Young-diagram inequalities for the SU(5) chain of linked three-pointed stars

For each n ∈ ℤ, the sites aₙ, bₙ, cₙ and dₙ have five states (colours), P swaps two sites, and

H = Σₙ [P(aₙ, bₙ) + P(bₙ, cₙ) + P(bₙ, dₙ) + P(dₙ, aₙ₊₁)].

Bound the ground-state energy per cell, e, in exact rationals.

Bounds and percentage ranges are rounded outwards (lower ends down, upper ends up), but values after ≈ are rounded to the nearest. The gap and percentages come from the printed bounds.

Averaged over n, let x = ⟨P(aₙ, bₙ) + P(bₙ, dₙ)⟩/2, y = ⟨P(bₙ, cₙ)⟩ and z = ⟨P(dₙ, aₙ₊₁)⟩, so that e = 2x + y + z. A block here is two groups of sites, with one coupling inside each and one between them. The sum P(A) of all swaps in a group equals Σ(column − row) over the boxes of its Young diagram, which has at most five rows and is written by row lengths. The swaps across are P(A; B) = P(A ∪ B) − P(A) − P(B), and α⊗β → γ gives the diagrams of A, B and A ∪ B. A block's lowest level, averaged over its images under the lattice's symmetries, is a linear inequality on the means, and a linear program combines these.

Single bonds give x ≥ −1, y ≥ −1 and z ≥ −1, so e ≥ −2 − 1 − 1 = −4. Such blocks of three, four, five or six gain nothing in x, y and z alone.

Bring in the uncoupled p = ⟨P(bₙ, aₙ₊₁) + P(dₙ, bₙ₊₁)⟩/2, which must cancel in the end:
- P(d₁, a₂, c₂, d₂, a₃; b₂) is least for [2111]⊗[1] → [21111], at −9 + 5 = −4, so 2x + y + 2p ≥ −4.
- 2P(d₁, b₂; a₂) − P(d₁, b₂) is least for [11]⊗[1] → [111], at 2(−3 + 1) − (−1) = −3, tied with [2]⊗[1] → [21], so 2x + 2z − p ≥ −3.
Then e = (1/2)x + (1/4)(2x + y + 2p) + (1/2)(2x + 2z − p) + (3/4)y ≥ −1/2 − 1 − 3/2 − 3/4 = −15/4 = −3.75. An optimal point is x = −1, y = −1, z = −3/4, p = −1/2.

Bring in the uncoupled q = ⟨P(aₙ, cₙ) + P(cₙ, dₙ)⟩/2 and r = ⟨P(aₙ, dₙ)⟩, which must cancel in the end:
- 3P(a₁, c₁, d₁; b₁) − P(a₁, c₁, d₁) is least for [111]⊗[1] → [1111], at 3(−6 + 3) − (−3) = −6, tied with [21]⊗[1] → [211] and [3]⊗[1] → [31], so 6x + 3y − 2q − r ≥ −6.
- P(a₁, b₁, c₁, a₂, b₂; d₁) is least for [2111]⊗[1] → [21111], at −9 + 5 = −4, so x + z + p + q + r ≥ −4.
- 2P(a₁, d₁; b₁) − P(a₁, d₁) is least for [11]⊗[1] → [111], at 2(−3 + 1) − (−1) = −3, tied with [2]⊗[1] → [21], so 4x − r ≥ −3.
Then e = (1/7)(2x + y + 2p) + (1/14)(6x + 3y − 2q − r) + (3/7)(2x + 2z − p) + (1/7)(x + z + p + q + r) + (1/14)(4x − r) + (9/14)y ≥ −4/7 − 3/7 − 9/7 − 4/7 − 3/14 − 9/14 = −26/7 ≈ −3.7143. An optimal point is x = −13/14, y = −1, z = −6/7, p = −4/7, q = −13/14, r = −5/7.

All two-group blocks of up to six among seven consecutive sites (ordered a₁, b₁, c₁, d₁, a₂, …), with 16 unknowns, give e ≥ −63/17 ≈ −3.7059 from 9 inequalities, a separate certificate that is not printed. The uncoupled p, q and r were picked with hindsight, by trying subsets of the means in this program's certificate.

From above, take products of antisymmetrized blocks. A swap is −1 inside one, and between blocks its mean is the chance of equal colours. Periods of 1, 2 and 3 cells were searched.
- Single sites, repeated every cell: give colour 1 to a₁, c₁, colour 2 to b₁ and colour 3 to d₁. Then x = 0, y = 0 and z = 0, so e ≤ 0.
- Pairs, repeated every cell: antisymmetrize b₁c₁ in colours {1, 2} and d₁a₂ in colours {3, 4}. Then x = 0, y = −1 and z = −1, so e ≤ −2.
- Up to five sites, repeated every two cells: antisymmetrize a₁b₁c₁d₁ in colours {1, 2, 3, 4} and a₂b₂c₂d₂ in colours {1, 2, 3, 5}. Then x = −1, y = −1 and z = 3/16, so e ≤ −45/16 = −2.8125.

Numerically, weighted clusters of 7 sites certify e ≥ −3.624 (0.1 s for the best cluster tried), and a matrix-product state of bond dimension 32 certifies e ≤ −3.365 (11 s). The gap between the rational bounds −63/17 (from all two-group blocks) and −45/16 is 0.893, about 21% of the best upper bound's depth below the infinite-temperature energy of 0.8. By the numerical bounds, the rational lower bound's own error is 9 to 39% of that gap.

The matrix-product state has x = −0.827, y = −0.968, z = −0.745, p = −0.211, q = −0.730 and r = −0.489 (uncertified).